Completing the square for a well between two plateaus

(a) A particle on the line has H = −d²/dx² + V with V = −4 tanh⁴x + 12 tanh²x − 4 tanh x (ħ²/2m = 1). E₀ is its lowest energy. Bound E₀ from below by factorizing H, and from above by a trial state.
(b) As in (a), with V = −4 tanh⁴x + 20 tanh²x − 4 tanh x.
(c) As in (a), with V = −4 tanh⁴x + 60 tanh²x − 4 tanh x.

Bounds are rounded outwards (lower ones down, upper ones up). Gaps, and the percentages by which bounds miss, come from the rounded numbers as printed.

(a) Put t = tanh x ∈ (−1, 1), so that t′ = 1 − t² and V = −4t⁴ + 12t² − 4t, which tends to 12 on the left and 4 on the right.

For real W(x), integrating ‖ψ′ + Wψ‖² by parts gives H = A†A + U, with A = d/dx + W and U = V + W′ − W². As A†A ≥ 0, E₀ ≥ inf U, and a number lies under U if the difference can be written with no negative term.

With W = at, U = −4t⁴ + (−a² − a + 12)t² − 4t + a, and inf U is largest near a = 1.69. For W = 3t/2,
  W′ = 3/2 − 3t²/2 and W² = 9t²/4
  U = −4t⁴ + 33t²/4 − 4t + 3/2
  U − 7/8 = −4t⁴ + 33t²/4 − 4t + 5/8 = (t − 1/4)²[(1 − t)(4t + 6) + 3/2] + (5/32 − t/8) ≥ 0
so E₀ ≥ 7/8 = 0.875.

With W = bt + a, U = −4t⁴ + (−b² − b + 12)t² − (2ab + 4)t + b − a², and inf U is largest near a = −0.723 and b = 2.24. For W = 9t/4 − 3/4,
  W′ = 9/4 − 9t²/4 and W² = 81t²/16 − 27t/8 + 9/16
  U = −4t⁴ + 75t²/16 − 5t/8 + 27/16
  U − 13/8 = −4t⁴ + 75t²/16 − 5t/8 + 1/16 = (t − 1/16)²[(1 − t)(4t + 9/2) + 9/64] + (727/16384 − 11t/256) ≥ 0
so E₀ ≥ 13/8 = 1.625.

Upper bound. The mean energy of any trial state is at least E₀. Take ψ = φ = e^(3x/4) (sech x)^(5/2), so that ψ′/φ = 3/4 − 5t/2. Averaging over the normalized φ², (n + 5)⟨tⁿ⁺¹⟩ = n⟨tⁿ⁻¹⟩ + (3/2)⟨tⁿ⟩, so ⟨t⟩ = 3/10, ⟨t²⟩ = 29/120 and ⟨t⁴⟩ = 149/1280. Then
  kinetic = ⟨25t²/4 − 15t/4 + 9/16⟩ = 145/96 − 9/8 + 9/16 = 91/96
  potential = ⟨−4t⁴ + 12t² − 4t⟩ = −149/320 + 29/10 − 6/5 = 79/64
and E₀ ≤ 91/96 + 79/64 = 419/192 < 2.183.

So 1.625 ≤ E₀ ≤ 2.183, a gap of 30% of the binding energy (1.83 below the continuum at 4). Numerically (uncertified) E₀ ≈ 2.1747. On the same scale the lower bounds 0.875 and 1.625 miss it by 71% and 30%, and the upper by 0.45%. In the numerical state, and for the last W, ⟨A†A⟩ makes up 3% of E₀ − 13/8 and ⟨U − 13/8⟩ the other 97%.

(b) Put t = tanh x ∈ (−1, 1), so that t′ = 1 − t² and V = −4t⁴ + 20t² − 4t, which tends to 20 on the left and 12 on the right.

With W = at, U = −4t⁴ + (−a² − a + 20)t² − 4t + a, and inf U is largest near a = 3.08. For W = 3t,
  W′ = 3 − 3t² and W² = 9t²
  U = −4t⁴ + 8t² − 4t + 3
  U − 22/9 = −4t⁴ + 8t² − 4t + 5/9 = (t − 1/4)²[(1 − t)(4t + 6) + 79/92] + (9/23)(t − 41/72)² ≥ 0
so E₀ ≥ 22/9 > 2.44.

With W = bt + a, U = −4t⁴ + (−b² − b + 20)t² − (2ab + 4)t + b − a², and inf U is largest near a = −0.553 and b = 3.52. For W = 7t/2 − 7/12,
  W′ = 7/2 − 7t²/2 and W² = 49t²/4 − 49t/12 + 49/144
  U = −4t⁴ + 17t²/4 + t/12 + 455/144
  U − 63/20 = −4t⁴ + 17t²/4 + t/12 + 7/720 = 4t²(t + 1)(1 − t) + (1/4)(t + 1/6)² + 1/360 ≥ 0
so E₀ ≥ 63/20 = 3.15.

Upper bound. Take ψ = φ = e^(x/2) (sech x)^(15/4), so that ψ′/φ = 1/2 − 15t/4. Averaging over the normalized φ², (n + 15/2)⟨tⁿ⁺¹⟩ = n⟨tⁿ⁻¹⟩ + ⟨tⁿ⟩, so ⟨t⟩ = 2/15, ⟨t²⟩ = 2/15 and ⟨t⁴⟩ = 4/95. Then
  kinetic = ⟨225t²/16 − 15t/4 + 1/4⟩ = 15/8 − 1/2 + 1/4 = 13/8
  potential = ⟨−4t⁴ + 20t² − 4t⟩ = −16/95 + 8/3 − 8/15 = 112/57
and E₀ ≤ 13/8 + 112/57 = 1637/456 < 3.59.

So 3.15 ≤ E₀ ≤ 3.59, a gap of 12% of the zero-point energy (3.79). Numerically (uncertified) E₀ ≈ 3.588. On the same scale the lower bounds 2.44 and 3.15 miss it by 30% and 12%, and the upper by 0.053%. In the numerical state, and for the last W, ⟨A†A⟩ makes up 3% of E₀ − 63/20 and ⟨U − 63/20⟩ the other 97%.

(c) Put t = tanh x ∈ (−1, 1), so that t′ = 1 − t² and V = −4t⁴ + 60t² − 4t, which tends to 60 on the left and 52 on the right.

With W = at, U = −4t⁴ + (−a² − a + 60)t² − 4t + a, and inf U is largest near a = 6.72. For W = 13t/2,
  W′ = 13/2 − 13t²/2 and W² = 169t²/4
  U = −4t⁴ + 45t²/4 − 4t + 13/2
  U − 49/8 = −4t⁴ + 45t²/4 − 4t + 3/8 = (t − 1/5)²[(1 − t)(4t + 28/5) + 331/100] + (93/50)(t − 1/10)² ≥ 0
so E₀ ≥ 49/8 = 6.125.

With W = bt + a, U = −4t⁴ + (−b² − b + 60)t² − (2ab + 4)t + b − a², and inf U is largest near a = −0.286 and b = 7.00. For W = 7t − 2/7,
  W′ = 7 − 7t² and W² = 49t² − 4t + 4/49
  U = −4t⁴ + 4t² + 339/49
  U − 339/49 = 4t² − 4t⁴ = 4t²(1 − t²) ≥ 0
so E₀ ≥ 339/49 > 6.9183.

Upper bound. Take ψ = φ = e^(x/4) (sech x)^(29/4), so that ψ′/φ = 1/4 − 29t/4. Averaging over the normalized φ², (n + 29/2)⟨tⁿ⁺¹⟩ = n⟨tⁿ⁻¹⟩ + (1/2)⟨tⁿ⟩, so ⟨t⟩ = 1/29, ⟨t²⟩ = 59/899 and ⟨t⁴⟩ = 113/9889. Then
  kinetic = ⟨841t²/16 − 29t/8 + 1/16⟩ = 1711/496 − 1/8 + 1/16 = 105/31
  potential = ⟨−4t⁴ + 60t² − 4t⟩ = −452/9889 + 3540/899 − 4/29 = 37124/9889
and E₀ ≤ 105/31 + 37124/9889 = 70619/9889 < 7.1412.

So 6.9183 ≤ E₀ ≤ 7.1412, a gap of 3.1% of the zero-point energy (7.21). Numerically (uncertified) E₀ ≈ 7.13979. On the same scale the lower bounds 6.1250 and 6.9183 miss it by 14% and 3.1%, and the upper by 0.020%. In the numerical state, and for the last W, ⟨A†A⟩ makes up 1% of E₀ − 339/49 and ⟨U − 339/49⟩ the other 99%.